Twelve spin-½ bosons on Haldane's sphere at 2l = 7 with Coulomb repulsion, total spin 4

N = 12 spin-½ bosons share the 8 orbitals of one Landau level on a sphere, a finite shell with l = 7/2. That is the value 2l = (3/4) N − 2 of the non-Abelian singlet ν = 4/3 state. With n_m the number of pairs of angular momentum 2l − m (spin triplets for even m, singlets otherwise), and Haldane's pseudopotentials V_m as coefficients,
H = 1.0012 n₀ + 0.5178 n₁ + 0.4028 n₂ + 0.3491 n₃ + 0.3187 n₄ + 0.3005 n₅ + 0.29 n₆ + 0.2851 n₇.
These are the rounded values for 1/r (in units of e²/εℓ) in the n = 0 Landau level, with r the chord in magnetic lengths ℓ and radius √(7/2). There is no neutralizing background. Bound the lowest energy E with total spin S = 4.

Bounds are rounded outwards (lower ones down, upper ones up), and the certificate's constant down. Gaps come from the printed numbers.

The 8 numbers n_m ≥ 0 sum to 66, of which S(S + 1)/2 + 3N(N − 2)/8 = 55 are triplets. Spread evenly over the pair states they give 39.03, the mean energy of all 445,536 states with S = S_z = 4. The best S = 4 vector in 25,244 occupation states (3 s) gives E ≤ 32.02. Gaps to the upper bound are given as shares of the 7.01 gained below that mean.

Minimizing ⟨H⟩ over mean n_m, under conditions that every state obeys, bounds E from below. The rank-k density multipole has the square G_k = 12 + 2 Σ R_k(m) n_m ≥ 0, where the 6j symbol in R_k(m) = 8(−1)^m{7/2 7/2 7−m; 7/2 7/2 k} makes it a polynomial in x = (7 − m)(8 − m)/31.5 − 1: R₁ = x, R₂ = (63 x² + 2 x − 21)/40. The spin density gives G′_k = 36 + 2 (Σ_triplet − 3 Σ_singlet) R_k n_m ≥ 0.
With G₁ alone, the minimum 26.14 has n₁ = 10/11, n₂ = 55 and n₃ = 111/11, where R₁ ≈ 0.333, −0.048, −0.365 and G₁ = 0.
With G₁ and G₂ alone, the minimum 30.47 has n₀ ≈ 7.14, n₁ = 11, n₂ = 433/13 and n₆ = 131/9, where R₂ ≈ 0.467, −0.333, −0.524, 0.810 and G₁ = G₂ = 0.
With G₁, …, G₃ alone, the minimum 30.99 has n₀ ≈ 8.41, n₁ = 11, n₂ ≈ 27.28, n₄ = 329/33 and n₆ = 28/3, where R₃ ≈ 0.212, −0.515, −0.013, 0.403, −0.619 and G₁ = G₂ = G₃ = 0.
Each row gives the bound, and the multipole that its minimum violates most (relative to its constant term), both from unrounded n_m.
conditions | E ≥ | gap | worst multipole | time
G_k, k ≤ 1 | 26.14 | 84% | G₂ = −53 | <1 ms
G_k, k ≤ 2 | 30.47 | 22% | G₃ = −15 | <1 ms
G_k, k ≤ 3 | 30.99 | 15% | G′₁ = −5.3 | <1 ms
all G_k, G′_k | 31.02 | 14% | all ≥ 0 | 3 ms
Onsager's choice, subtracting the potential's own multipole expansion, gives 30.31 (gap 24%).

A rounded certificate for the full linear program subtracts
0.2083 G₁ + 0.1159 G₂ + 0.0339 G₃ + 0.0058 G′₁ + 0.0427 (triplets − 55)
from H, leaving the constant −2.1575 and pair energies ≥ 0.5026. So E ≥ 66·0.5026 − 2.1575 ≥ 31.01. The best trial state's excess of 1.01 over that sits, by unrounded values, in G₂ (36%), G₃ (35%), G′₁ (14%), G₁ (8%) and n₃ (6%), with the other 1% in smaller terms. The unrounded certificate, which isn't printed, proves the stronger 31.02.

In all, 31.02 ≤ E ≤ 32.02, with the lower bound from the unrounded certificate.

The mean n_m at each optimum, and the structure factor from all the unrounded n_m (uncertified):
m | x | spread evenly | linear program | best trial
0 | 0.78 | 22.92 | 8.54 | 11.04
1 | 0.33 | 5.11 | 10.50 | 7.18
2 | −0.05 | 16.81 | 27.87 | 26.12
3 | −0.37 | 3.54 | 0 | 1.65
4 | −0.62 | 10.69 | 9.76 | 11.21
5 | −0.81 | 1.96 | 0 | 1.92
6 | −0.94 | 4.58 | 8.83 | 6.62
7 | −1.00 | 0.39 | 0.50 | 0.25
G_k/12 for k = 1, …, 7, linear program: 0, 0, 0, 2.50, 2.32, 1.96, 2.48.
Best trial: 0.03, 0.26, 0.85, 2.22, 2.39, 1.95, 2.11.

The same conditions, spin by spin:
S | E ≥ | E ≤
0 | 30.59 | 31.29
1 | 30.64 | 31.51
2 | 30.72 | 31.63
3 | 30.85 | 31.76
4 | 31.02 | 32.02
5 | 31.28 | 32.30
6 | 31.63 | 32.52
The ground state must have S ≤ 5. A Zeeman term −B S_z forces S = 6 when B > 1.24, and can't when 0 ≤ B < 0.05.